Is the CCSD density matrix that of any state? Thioformamide (H₂NCHS) with C–N at 2.3 Å, (10e, 9o)

The model geometry is planar Cs, with these bond lengths in Å: C–N 1.34; C–S 1.64; N–H1 1.01; N–H2 1.01; C–H3 1.10. Angles: S–C–N 126°, H1–N–C 122°, H2–N–C 119°, H3–C–N 112°. Dihedral: H1–N–C–S 180°. From there C–N is set to 2.3 Å, the pieces moving rigidly. H is the Coulomb Hamiltonian of 10 electrons in the 9 natural orbitals of a ¹A′ CASSCF/cc-pVDZ solution, with 11 inner orbitals (10 a′, 1 a″) kept full. This finite model is defined by its integrals in double precision, and its lower bounds say nothing about the continuum.

Orbitals (Cs labels; main atomic weights):
1 (a″): N 2pπ
2 (a′): σ(N–H2); N 2p 42%, H2 1s 36%
3 (a′): σ(C–S); S 3p 50%, C 2p 28%
4 (a″): π(C–S); S 3p 59%, C 2p 40%
5 (a′): σ(C–N); N 2p 47%, C 2p 32%
6 (a′): σ*(C–N); C 2p 37%, N 2p 33%
7 (a″): π*(C–S); C 2p 58%, S 3p 39%
8 (a′): σ*(C–S); S 3p 42%, C 2p 30%
9 (a′): σ*(N–H2); H2 1s 58%, N 2p 27%

The determinant Φ with occupations |222220000⟩ lies at −491.3715 hartree. E is H's lowest singlet eigenvalue, in millihartree (mEh) from there, and −E will be called the correlation energy. Which positivity conditions do the CCSD moments break, and does that take the CCSD energy below E?

Energy bounds are rounded outwards (lower ones down, upper ones up), and the Hartree–Fock, MP2, CCSD and CCSD(T) energies towards E. The bounds' gaps, and the percentages that follow, come from the printed numbers.

⟨H⟩ is linear in the one- and two-electron density matrices (the moments), so its minimum under conditions that every state obeys is a lower bound, here certified in interval arithmetic. The minimizing moments are called the optimum. With annihilators a, occupations n = a†a and their total N, ⟨B†B⟩ ≥ 0 for any linear combination B of monomials aa (D), a†a† (Q) or a†a (G). For aaa (T1) or a†aa (T2), the three-electron terms cancel in ⟨B†B + BB†⟩ ≥ 0. The moments are spin-invariant, and obey the sum rules ⟨X(N − 10)⟩ = ⟨XS_z⟩ = 0 for X = 1 or a†a.

Full CI (2,688 ¹A′ functions) gives a state Ψ with the leading weights |222220000⟩ 0.838, |222202000⟩ 0.076, |222020200⟩ 0.031, |221120110⟩ 0.010, |122211100⟩ 0.0089, |202220002⟩ 0.0057. Ψ proves E ≤ −151.760 and is numerically exact, so a lower bound's gap to that is its own slack. MP2, CCSD (iterated from the CISD amplitudes) and CCSD(T) are floating-point values for the same H, on the restricted Hartree–Fock solution that Φ relaxes to. Its HOMO–LUMO gap is 0.45 hartree. In mEh from Φ, it lies at −2.405, MP2 at −110.790, CCSD at −148.209 and CCSD(T) at −150.107.

The CCSD moments are symmetrized matrix elements between its left (Λ) and right states. They obey the sum rules and give its energy, but since the two states differ, squares need not be positive. Like the optima, they are uncertified. In this selection, n with no arrow counts both spins, and S is an orbital's spin.
rounded mean of | Ψ | CCSD | DQG+T1+T2 | DQG
n₁ | 1.984 | 1.994 | 1.981 | 1.947
n₂ | 1.982 | 1.982 | 1.981 | 1.978
n₃ | 1.971 | 1.973 | 1.969 | 1.965
n₄ | 1.908 | 1.911 | 1.907 | 1.896
n₅ | 1.812 | 1.819 | 1.812 | 1.809
n₆ | 0.192 | 0.184 | 0.194 | 0.214
n₇ | 0.106 | 0.094 | 0.110 | 0.138
n₈ | 0.026 | 0.025 | 0.027 | 0.031
n₉ | 0.019 | 0.018 | 0.019 | 0.023
a†₆↑a†₆↓a₅↓a₅↑ | −0.268 | −0.273 | −0.267 | −0.263
a†₇↑a†₇↓a₄↓a₄↑ | −0.180 | −0.180 | −0.180 | −0.187
a†₉↑a†₉↓a₂↓a₂↑ | −0.082 | −0.082 | −0.083 | −0.087
S₁·S₇ | −0.009 | −0.003 | −0.010 | −0.025
S₄·S₇ | −0.009 | −0.008 | −0.008 | −0.005

An eigenvalue is the least value of a condition's mean square over B with coefficients of norm 1. For the CCSD moments:
condition | eigenvalue | its operator B
D | −0.00039 | 0.60 a₇↓a₆↑ − 0.60 a₇↑a₆↓ − 0.37 a₈↓a₇↑ + 0.37 a₈↑a₇↓ + …
Q | −0.00052 | 0.65 a†₄↑a†₅↓ − 0.65 a†₄↓a†₅↑ − 0.20 a†₁↑a†₅↓ + 0.20 a†₁↓a†₅↑ − 0.18 a†₃↑a†₄↓ + …
G | −0.00079 | 0.73 a†₄↑a₇↓ + 0.62 a†₅↑a₆↓ − 0.16 a†₆↑a₅↓ − 0.12 a†₅↑a₈↓ − 0.12 a†₇↑a₄↓ + …
T1 | −0.00037 | 0.76 a₇↓a₆↑a₁↑ − 0.44 a₇↑a₆↓a₁↑ − 0.32 a₇↑a₆↑a₁↓ − 0.15 a₉↓a₆↑a₂↑ + 0.13 a₇↓a₇↑a₅↑ + …
T2 | −0.0014 | 0.50 n₆↑a₅↑ + 0.43 n₆↓a₅↑ − 0.38 a†₅↓a₆↓a₆↑ − 0.37 n₅↓a₅↑ − 0.14 a†₁↓a₅↑a₄↓ + …

CCSD violates D, for example on orbitals 1 [N 2pπ], 5 [σ(C–N)], 6 [σ*(C–N)], 7 [π*(C–S)] and 8 [σ*(C–S)]. Take B₁ = a₅↑a₁↑, B₂ = a₈↑a₇↑ and B₃ = a₇↑a₆↑.
rounded mean of | Ψ | CCSD
B₁†B₁ = n₁↑n₅↑ | 0.90144 | 0.90733
B₂†B₂ = n₇↑n₈↑ | 0.00267 | 0.00163
B₃†B₃ = n₆↑n₇↑ | 0.00774 | 0.00068
B₁†B₂ = a†₁↑a†₅↑a₈↑a₇↑ | 0.00059 | 0.00063
B₁†B₃ = a†₁↑a†₅↑a₇↑a₆↑ | 0.03925 | 0.02308
B₂†B₃ = −n₇↑a†₈↑a₆↑ | −0.00063 | −0.00046
For B = B₁ − 10B₂ − 34B₃, the last column gives ⟨B†B⟩ = 0.90733 + 100×0.00163 + 1156×0.00068 − 20×0.00063 − 68×0.02308 − 680×0.00046 = −0.03843, against 7.00668 in Ψ.

CCSD violates Q, for example on orbitals 3 [σ(C–S)], 4 [π(C–S)] and 7 [π*(C–S)]. Take B₁ = a†₇↑a†₇↓, B₂ = a†₄↑a†₄↓ and B₃ = a†₃↑a†₃↓.
rounded mean of | Ψ | CCSD
B₁†B₁ = (1−n₇↑)(1−n₇↓) = 1 − n₇↑ − n₇↓ + n₇↑n₇↓ | 0.93084 | 0.94133
B₂†B₂ = (1−n₄↑)(1−n₄↓) = 1 − n₄↑ − n₄↓ + n₄↑n₄↓ | 0.03571 | 0.03441
B₃†B₃ = (1−n₃↑)(1−n₃↓) = 1 − n₃↑ − n₃↓ + n₃↑n₃↓ | 0.00660 | 0.00617
B₁†B₂ = a₇↓a₇↑a†₄↑a†₄↓ = a†₄↑a†₄↓a₇↓a₇↑ | −0.17977 | −0.17955
B₁†B₃ = a₇↓a₇↑a†₃↑a†₃↓ = a†₃↑a†₃↓a₇↓a₇↑ | −0.02416 | −0.02418
B₂†B₃ = a₄↓a₄↑a†₃↑a†₃↓ = a†₃↑a†₃↓a₄↓a₄↑ | 0.00602 | 0.00612
For B = 2B₁ + 11B₂ − 3B₃, the last column gives ⟨B†B⟩ = 4×0.94133 + 121×0.03441 + 9×0.00617 − 44×0.17955 + 12×0.02418 − 66×0.00612 = −0.02950, against 0.08639 in Ψ.

CCSD violates G, for example on orbitals 4 [π(C–S)], 5 [σ(C–N)], 6 [σ*(C–N)], 7 [π*(C–S)] and 8 [σ*(C–S)]. Take B₁ = a†₇↑a₅↓, B₂ = a†₄↑a₈↓ and B₃ = a†₄↑a₆↓.
rounded mean of | Ψ | CCSD
B₁†B₁ = n₅↓(1−n₇↑) = n₅↓ − n₅↓n₇↑ | 0.86273 | 0.86551
B₂†B₂ = (1−n₄↑)n₈↓ = n₈↓ − n₄↑n₈↓ | 0.00513 | 0.00427
B₃†B₃ = (1−n₄↑)n₆↓ = n₆↓ − n₄↑n₆↓ | 0.00625 | 0.00186
B₁†B₂ = a†₅↓a₇↑a†₄↑a₈↓ = −a†₄↑a†₅↓a₈↓a₇↑ | 0.01146 | 0.01050
B₁†B₃ = a†₅↓a₇↑a†₄↑a₆↓ = a†₄↑a†₅↓a₇↑a₆↓ | −0.03467 | −0.03398
B₂†B₃ = (1 − n₄↑)a†₈↓a₆↓ | 0.00139 | 0.00126
For B = B₁ − 8B₂ + 20B₃, the last column gives ⟨B†B⟩ = 0.86551 + 64×0.00427 + 400×0.00186 − 16×0.01050 − 40×0.03398 − 320×0.00126 = −0.04761, against 1.67609 in Ψ.

The lower bounds L are:
conditions | L | gap over −E | seconds
DQ | −1935.587 | 1175% | 0.6
DQG | −165.862 | 9.3% | 1
DQG+T1 | −157.272 | 3.6% | 2.6
DQG+T1+T2 | −152.737 | 0.64% | 19
Each comes with an identity ⟨H⟩ − L = a sum of squares, which holds for any moments that obey the sum rules. Split by condition, the certificates found give, in mEh:
certificate | moments | D | Q | G | T1 | T2 | rounding | ⟨H⟩ − L
DQ | Ψ | 84.863 | 1698.963 | – | – | – | 0.001 | 1783.827
DQ | CCSD | 82.796 | 1704.582 | – | – | – | 0.000 | 1787.378
DQG | Ψ | 1.186 | 3.334 | 9.582 | – | – | 0.000 | 14.102
DQG | CCSD | 1.090 | 3.910 | 12.654 | – | – | −0.001 | 17.653
DQG+T1 | Ψ | 0.086 | 0.548 | 2.776 | 2.101 | – | 0.001 | 5.512
DQG+T1 | CCSD | 0.027 | 0.587 | 5.913 | 2.536 | – | 0.000 | 9.063
DQG+T1+T2 | Ψ | 0.000 | 0.040 | 0.247 | 0.060 | 0.629 | 0.001 | 0.977
DQG+T1+T2 | CCSD | 0.000 | 0.133 | 1.116 | 0.072 | 3.207 | 0.000 | 4.528

CCSD is at least 3.551 mEh above E (about 2.3% of −E), although no state has its moments. CCSD(T) is at least 1.653 mEh above E (about 1.1% of −E). MP2 is at least 40.970 mEh above E (about 27% of −E).